Closed-walk bounds for the Γ-matrix Kitaev model on the line graph of the ruby lattice, K = (1, 3, 1, 3)

Eight-level systems, each with seven anticommuting Hermitian matrices Γ that square to 1, sit on the infinite line graph of the ruby lattice (a site on each of its bonds, with two sites joined if those bonds meet). Its 2D cell has twelve sites (A1 to A6, B1 to B6), and B5(−1,0) is B5 shifted by (−1,0) cells. Each cell's 36 bonds form four symmetry classes:
class 1, K₁ = 1: A1–B1, A1–B2, A2–B5(−1,0), A2–B6, A3–B1, A3–B2, A4–B3, A4–B4(0,1), A5–B3(0,−1), A5–B4, A6–B5, A6–B6(1,0) (making squares)
class 2, K₂ = 3: A1–B3, A1–B6, A2–B1, A2–B3(−1,0), A3–B4, A3–B5, A4–B2, A4–B6(0,1), A5–B1, A5–B5(0,−1), A6–B2, A6–B4(1,0) (making dodecagons)
class 3, K₃ = 1: A1–A2, A1–A4, A2–A5(−1,1), A3–A5, A3–A6, A4–A6(−1,1) (making hexagons)
class 4, K₄ = 3: B1–B4, B1–B6, B2–B3, B2–B5, B3–B5, B4–B6 (making triangles)
A site uses a different Γ for each of its bonds in H = Σ K ΓᵢΓⱼ. Bound the ground-state energy per site, e, without assuming a flux sector.

Bounds are rounded outwards (lower ones down, upper ones up). Gaps come from the printed bounds.

Kitaev's mapping turns H into free Majorana fermions with conserved bond signs uᵢⱼ = −uⱼᵢ = ±1. For the best signs, e = −⟨|ε|⟩/2, averaged over the eigenvalues ε of Mᵢⱼ = iKuᵢⱼ. Row sums show |ε| ≤ 14. The moments μₙ = ⟨εⁿ⟩ count closed walks, and odd loops cancel against their reverses. Let w₁, w₂, w₃, w₄, w₅ be the mean product of iu around these loops, from −1 (π flux) to 1:
w₁: A1–B1–B4–B6, twelve squares a cell
w₂: A1–A4–B2–B3, six squares a cell
w₃: A1–B1–A2–B6, six squares a cell
w₄: A1–A2–B6–B1, six squares a cell
w₅: A1–B1–A3–B2, three squares a cell
With ΣK² = 22 at A1 and 38 at B1,
  μ₂ = 30
  μ₄ = 1682 + 216w₁ + 108w₂ + 36w₃ + 12w₄ + 2w₅
  μ₆ = 111111 + 32076w₁ + 14580w₂ + 4860w₃ + 1620w₄ + 348w₅ + 12160v
where −1 ≤ v ≤ 1 averages the 224 further loops a cell that 6 steps can trace.

Cauchy–Schwarz gives e ≥ −√μ₂/2 ≥ −2.7387. An even polynomial that touches t = |ε| from above at 4 and 8 uses more:
  180224 + 19200t² − 192t⁴ + t⁶ − 110592t = (t − 4)²(t − 8)²(176 + 24t + t²) ≥ 0.
Averaging gives 110592⟨|ε|⟩ ≤ 544391 − 9396w₁ − 6156w₂ − 2052w₃ − 684w₄ − 36w₅ + 12160v, which is at most 574875, at w₁ = −1, w₂ = −1, w₃ = −1, w₄ = −1, w₅ = −1 and v = 1. So e ≥ −63875/24576 > −2.5991.

For a trial sector, take u = 1 along each bond as listed, but −1 on A1–B2, A4–B4(0,1), A6–B6(1,0), A1–B3, A3–B4, A5–B1, B2–B3 and B3–B5, repeated in every cell. Then w₁ = −1, w₂ = −1, w₃ = 1, w₄ = 1 and w₅ = −1, and this sector has μ₄ = 1404 and μ₆ = 73603. Hölder's inequality gives e ≤ −√(μ₂³/μ₄)/2 ≤ −2.1926, and polynomials under |ε| of degree 8 and 60 give −2.3496 and −2.4562. An uncertified band sum is −2.4566.

Any even polynomial above |ε| on [0, 14] bounds e from below once every loop is given its worst flux. A linear program picks one of each degree, and Sturm's theorem checks it. The last two columns describe the uncertified optimum, and like the gap they use the loop relations.
degree | loop types | e ≥ | with loop relations | relative gap to −2.4562 | touches at t | w₁, w₂, w₃, w₄
2 | 0 | −2.7387 | −2.7387 | 12% | 5.5 | –
4 | 5 | −2.6879 | −2.6755 | 8.9% | 5.2, 14.0 | −1, −1, 1, 1
6 | 29 | −2.5983 | −2.5165 | 2.5% | 3.3, 7.7 | −0.55, −1, 0.11, 0.11
8 | 216 | −2.5983 | −2.5098 | 2.2% | 3.2, 7.6, 14.0 | −0.5, −1, 0, 0
Two loops of type 1 merge into one of type 3, whose sign is their product. That relation requires −2w₁ − w₃ ≤ 1. Without the relations, the optimum at degree 4 has w₁ = −1 and w₃ = −1, which makes the left side 3.

The best lower bound is the table's entry for degree 8 with loop relations, from a separate polynomial that isn't printed. So −2.5098 ≤ e ≤ −2.4562. At degree 8 with the loop relations, w₁ ≥ 0.58 would force e ≥ −2.4558, so over 21% of those squares have π flux; and w₂ ≥ 0.72 would force e ≥ −2.4557, so over 14% of those squares have π flux. The 0.0536 between the bounds is too wide for this energy argument to fix the sign of w₁, w₂ or w₃. Only w₁, w₂ and w₃ were tested in this way.